Positive kernels for the spin-½ chain with XX couplings 1/r² and a transverse field

Each site n ∈ ℤ has a spin Sₙ of length ½ (ħ = 1), and

H = Σₙ Σᵣ J(r) (SˣₙSˣₙ₊ᵣ + SʸₙSʸₙ₊ᵣ) + Σₙ [−0.75 Sᶻₙ],

with J(r) = 1/r² for every r ≥ 1. Bound the ground-state energy per site, e, with no cut-off on the range.

Bounds are rounded outwards (lower ones down, upper ones up), and each term of a lower bound, such as the self-energy, is rounded down. Gaps and percentages come from the printed numbers.

For a block of ℓ adjacent spins with total spin T, let Q(ℓ) = (Tˣ)² + (Tʸ)² ≥ 0. Summed over positions, it holds each pair at distance r < ℓ with weight 2(ℓ − r), and each [(Sˣₙ)² + (Sʸₙ)²] with weight ℓ. Since J = 1, 1/4, 1/9, 1/16, 1/25, 1/36, … is convex, the numbers a(ℓ) = [J(ℓ − 1) − 2J(ℓ) + J(ℓ + 1)]/2 are positive: a(4) = 47/3600, a(5) = 37/7200, a(6) ≈ 0.00243, a(7) ≈ 0.00129, …. Per site, the sum of a(ℓ)Q(ℓ) over ℓ ≥ 4 is ½G(0) [(Sˣₙ)² + (Sʸₙ)²] + Σᵣ G(r) [SˣₙSˣₙ₊ᵣ + SʸₙSʸₙ₊ᵣ], where G equals J for r ≥ 3 and continues inwards along a straight line, G(2) = 23/144, G(1) = 5/24 and G(0) = 37/144. G is called a positive kernel because this operator is nonnegative. Odd blocks have half-integer spin and Q ≥ 1/2, so it is even at least (1/2)[a(5) + a(7) + …] ≥ 0.0036.

Taking that operator out of H leaves J − G = 19/24 at r = 1 and 13/144 at r = 2, the short-range terms, and the self-energy −(37/288) [(Sˣₙ)² + (Sʸₙ)²] = −37/576. Apart from that constant, this is the sum of the translates of

K = (19/48) (Sˣ₁Sˣ₂ + Sʸ₁Sʸ₂ + Sˣ₂Sˣ₃ + Sʸ₂Sʸ₃) + (13/144) (Sˣ₁Sˣ₃ + Sʸ₁Sʸ₃) − (1/4) (Sᶻ₁ + Sᶻ₂ + Sᶻ₃),

and so at least K's lowest level per site. The sectors of K begin at 0.375 for total Sᶻ = −3/2 (1 state), −0.133 for −½ (3), −0.38324 for ½ (3) and −0.375 for 3/2 (1). So e ≥ −0.3833 − 0.0643 + 0.0036 = −0.444.

A matrix-product state of bond dimension 24, with blocks of over 49 spins bounded piecewise by Cauchy–Schwarz, gives e ≤ −0.3814. It has ⟨Q(4)⟩ = 1.40, ⟨Q(5)⟩ = 1.84, ⟨Q(6)⟩ = 2.10, ⟨Q(7)⟩ = 2.52 and ⟨Q(12)⟩ = 4.17. Its Σ a(ℓ)[⟨Q(ℓ)⟩ − min Q(ℓ)] over 4 ≤ ℓ ≤ 49 is 0.042, which is 67% of the gap from −0.3814 down to −0.444.

Using only blocks with ℓ ≥ 6 gives G(0), …, G(4) ≈ 0.1011, 0.0889, 0.0767, 0.0644, 0.0522, so J − G ≈ 0.9111, 0.1733, 0.0467, 0.0103. Sharing each remaining term unevenly among its copies on five spins gives

K = 0.22 (Sˣ₁Sˣ₂ + Sʸ₁Sʸ₂) + 0.23555 (Sˣ₂Sˣ₃ + Sʸ₂Sʸ₃) + 0.23555 (Sˣ₃Sˣ₄ + Sʸ₃Sʸ₄) + 0.22 (Sˣ₄Sˣ₅ + Sʸ₄Sʸ₅) + 0.06 (Sˣ₁Sˣ₃ + Sʸ₁Sʸ₃) + 0.0533 (Sˣ₂Sˣ₄ + Sʸ₂Sʸ₄) + 0.06 (Sˣ₃Sˣ₅ + Sʸ₃Sʸ₅) + 0.02335 (Sˣ₁Sˣ₄ + Sʸ₁Sʸ₄) + 0.02335 (Sˣ₂Sˣ₅ + Sʸ₂Sʸ₅) + 0.0103 (Sˣ₁Sˣ₅ + Sʸ₁Sʸ₅) − 0.08 Sᶻ₁ − 0.2 Sᶻ₂ − 0.19 Sᶻ₃ − 0.2 Sᶻ₄ − 0.08 Sᶻ₅.

The lowest sectors of K begin at −0.250 for total Sᶻ = −½, −0.364 for ½, −0.38033 for 3/2 and −0.375 for 5/2. So e ≥ −0.3804 − 0.0253 (self-energy) + 0.0011 (odd blocks) − 0.0001 (rounding of the couplings) = −0.4047.

Below, couplings that fit in a cluster are bounded by minimizing over density matrices with equal left and right marginals. The longer ones are each set to their least value, −0.5 J(r), or absorbed in a kernel that equals J at those distances. It is the straight line, or an optimized one that may hold any squares of weighted sums of 25 adjacent spins and reweight the odd blocks. A gap is the distance to −0.3814 as a fraction of |e| ≈ 0.3814.

spins | ΣJ beyond the cluster | bond by bond | gap | straight line | gap | optimized | gap | its time
3 | 0.39 | −0.573 | 50% | −0.436 | 14% | −0.421 | 10% | 0.1 s
4 | 0.28 | −0.545 | 43% | −0.411 | 7.8% | −0.407 | 6.7% | 0.2 s
5 | 0.22 | −0.496 | 30% | −0.404 | 5.9% | −0.400 | 4.9% | 0.2 s
6 | 0.18 | −0.481 | 26% | −0.399 | 4.6% | −0.395 | 3.6% | 0.3 s
7 | 0.15 | −0.461 | 21% | −0.395 | 3.6% | −0.3914 | 2.6% | 0.7 s
8 | 0.13 | −0.453 | 19% | −0.392 | 2.8% | −0.3891 | 2.0% | 2 s

Altogether −0.3891 ≤ e ≤ −0.3814. The lower bound comes from the table's optimized entry for eight spins, by a separate certificate that is not printed. On eight spins the optimized kernel leaves a gap of 0.0077, 9.3 times smaller than the 0.0716 from bounding far bonds one by one. The kernels there, and the uncertified means of SˣₙSˣₙ₊ᵣ + SʸₙSʸₙ₊ᵣ, are:

r | J | straight-line G | optimized G | mean with the optimized G | in the trial state
0 | – | 0.042 | 0.027 | – | –
1 | 1.0 | 0.039 | 0.023 | −0.143 | −0.151
2 | 0.25 | 0.035 | 0.019 | 0.137 | 0.135
3 | 0.11 | 0.032 | 0.017 | −0.130 | −0.116
4 | 0.063 | 0.029 | 0.015 | 0.122 | 0.098
5 | 0.040 | 0.025 | 0.015 | −0.116 | −0.085
6 | 0.028 | 0.022 | 0.015 | 0.111 | 0.075
7 | 0.020 | 0.019 | 0.016 | −0.110 | −0.070